Closed-form bounds for a 15-site piece of the square lattice in the Hubbard model

The sites, with one orbital each, lie on a square grid:

 1   2   3   4
 5   6   7   8       9
        10  11  12  13
            14  15

The 19 nearest-neighbour bonds are 1–2–3–4, 5–6–7–8, 10–11–12–13, 14–15, 1–5, 2–6, 3–7, 4–8, 7–10, 8–11, 9–13, 11–14 and 12–15. The Hamiltonian is H = −t Σ hᵢⱼ + U Σ nᵢ↑nᵢ↓, where hᵢⱼ = Σσ (c†ᵢσ cⱼσ + h.c.) hops along a bond. Here t = 1 and U = 2.4, so energies are in units of t.

We bracket E₀, the lowest energy of this finite lattice model with 15 electrons, from the bond graph and its spectrum. Working figures are rounded, while bounds come from interval arithmetic.

Bounds are rounded outwards (lower ones down, upper ones up), and working figures to the nearest. Gaps and percentages come from the printed bounds.

The graph is bipartite, with the eight sites 1, 3, 6, 8, 9, 10, 12 and 14 on one sublattice and seven on the other, so by Lieb's theorem the ground state has spin 1/2. Its adjacency matrix A has one zero eigenvalue, and the others are ±x, where y = x² solves y⁷ − 19y⁶ + 127y⁵ − 372y⁴ + 497y³ − 290y² + 61y − 3 = 0. So x = 2.8697, 2.3085, 1.6851, 1.1723, 0.9269, 0.5412 and 0.2638. Dropping the repulsion gives E₀ ≥ −2Σx ≥ −19.536.

At half filling the repulsion equals 1.2Σ(nᵢ − 1)². Give each site all of its repulsion and half of each hop. Its d neighbours act as one orbital with hopping √d/2, so that star's lowest energy is 0.6 − √(0.36 + d). With one of degree 1, seven of degree 2, five of degree 3 and two of degree 4, E₀ ≥ −0.5662 − 7×0.9363 − 5×1.2331 − 2×1.4881 = −16.2620.

Langer and Mattis's bound splits H − 9 by spin, into two copies of Tσ + 0.6Σsᵢ(nᵢσ − ½), where Tσ is one spin's hopping and sᵢ = 2nᵢ,−σ − 1 = ±1 is conserved. With s the diagonal matrix of those signs, each is at least −½tr√(A² + 0.36 − 0.6(As + sA)). Changing sign on one sublattice reverses only the last term, so by concavity it can be dropped:
E₀ ≥ 9 − tr√(A² + 0.36) ≈ 9 − 2(2.9318 + 2.3852 + 1.7887 + 1.3169 + 1.1041 + 0.8080 + 0.6554) − 0.6 = −13.5802, and the certified bound is E₀ ≥ −13.581.

Counting closed walks avoids the eigenvalues. From tr A² = 38, Jensen's inequality gives E₀ ≥ 9 − 15√(38/15 + 0.36) ≥ −16.515. The graph has 19 bonds, 34 two-bond paths, 61 three-bond paths, 13 three-armed stars, five 4-cycles, 19 tailed 4-cycles and three 6-cycles, so tr A⁴ = 2×19 + 4×34 + 8×5 = 214 and tr A⁶ = 2×19 + 12×34 + 6×61 + 12×13 + 48×5 + 12×19 + 12×3 = 1472. The Gauss rule with these moments of y = x² has nodes at the roots of 883y² − 6974y + 5070, 0.8101 and 7.0880, with weights 10.8826 and 4.1174. It can only overestimate √(y + 0.36), whose fourth derivative is negative, so E₀ ≥ −14.009, which recovers 85% of the 2.934 that Jensen lost.

For upper bounds, let the two spins fill the negative levels of −A with opposite staggered potentials ±Δ. At Δ = 0.7, with ω = √(x² + Δ²), each eigenvalue ±x contributes −x²/ω to the hopping energy and Δ/ω to the total staggered moment.

x | eigenvalues | ω | x²/ω | Δ/ω
2.8697 | 2 | 2.9538 | 2.7880 | 0.2370
2.3085 | 2 | 2.4123 | 2.2092 | 0.2902
1.6851 | 2 | 1.8247 | 1.5562 | 0.3836
1.1723 | 2 | 1.3654 | 1.0065 | 0.5127
0.9269 | 2 | 1.1615 | 0.7397 | 0.6027
0.5412 | 2 | 0.8848 | 0.3310 | 0.7911
0.2638 | 2 | 0.7481 | 0.0930 | 0.9357
0.0000 | 1 | 0.7000 | 0.0000 | 1.0000

The hopping energy is −17.4472, and the moment per site is m = 0.56707. Each site's double occupancy is (1 − mᵢ²)/4, and uneven moments only lower the total, so this spin-density wave's repulsion is at most 9(1 − m²) ≈ 6.1059, and E₀ ≤ −11.341. A self-consistent unrestricted determinant reaches −11.380, with |n↑ − n↓| = 0.68 (9), 0.64 (14), 0.61 (10, 15), 0.60 (1, 5), 0.55 (6), 0.54 (2, 4), 0.53 (8), 0.52 (12), 0.47 (3), 0.45 (13) and 0.44 (7, 11) on the sites in brackets.

A product of singlets puts the two-electron ground state on 2–3, 4–8, 5–6, 7–10, 9–13, 11–14 and 12–15 (1.2 − √5.44 = −1.1324 each), and leaves one electron on site 1. The other 12 bonds average to zero, so E₀ ≤ −7.926.

With the unrestricted determinant, −13.581 ≤ E₀ ≤ −11.380, a gap of 19% of that state's binding energy from separate sites. Redoing the closed-form constructions at other U gives:

U | E₀ ≥ | ≤ spin-density wave | ≤ product of singlets | gap to the best of these
0.5 | −17.922 | −17.668 | −12.358 | 1.4%
1 | −16.549 | −15.824 | −10.930 | 4.6%
2 | −14.325 | −12.453 | −8.652 | 15%
4 | −11.180 | −8.129 | −5.798 | 38%
8 | −7.559 | −4.538 | −3.304 | 67%
16 | −4.403 | −2.346 | −1.723 | 88%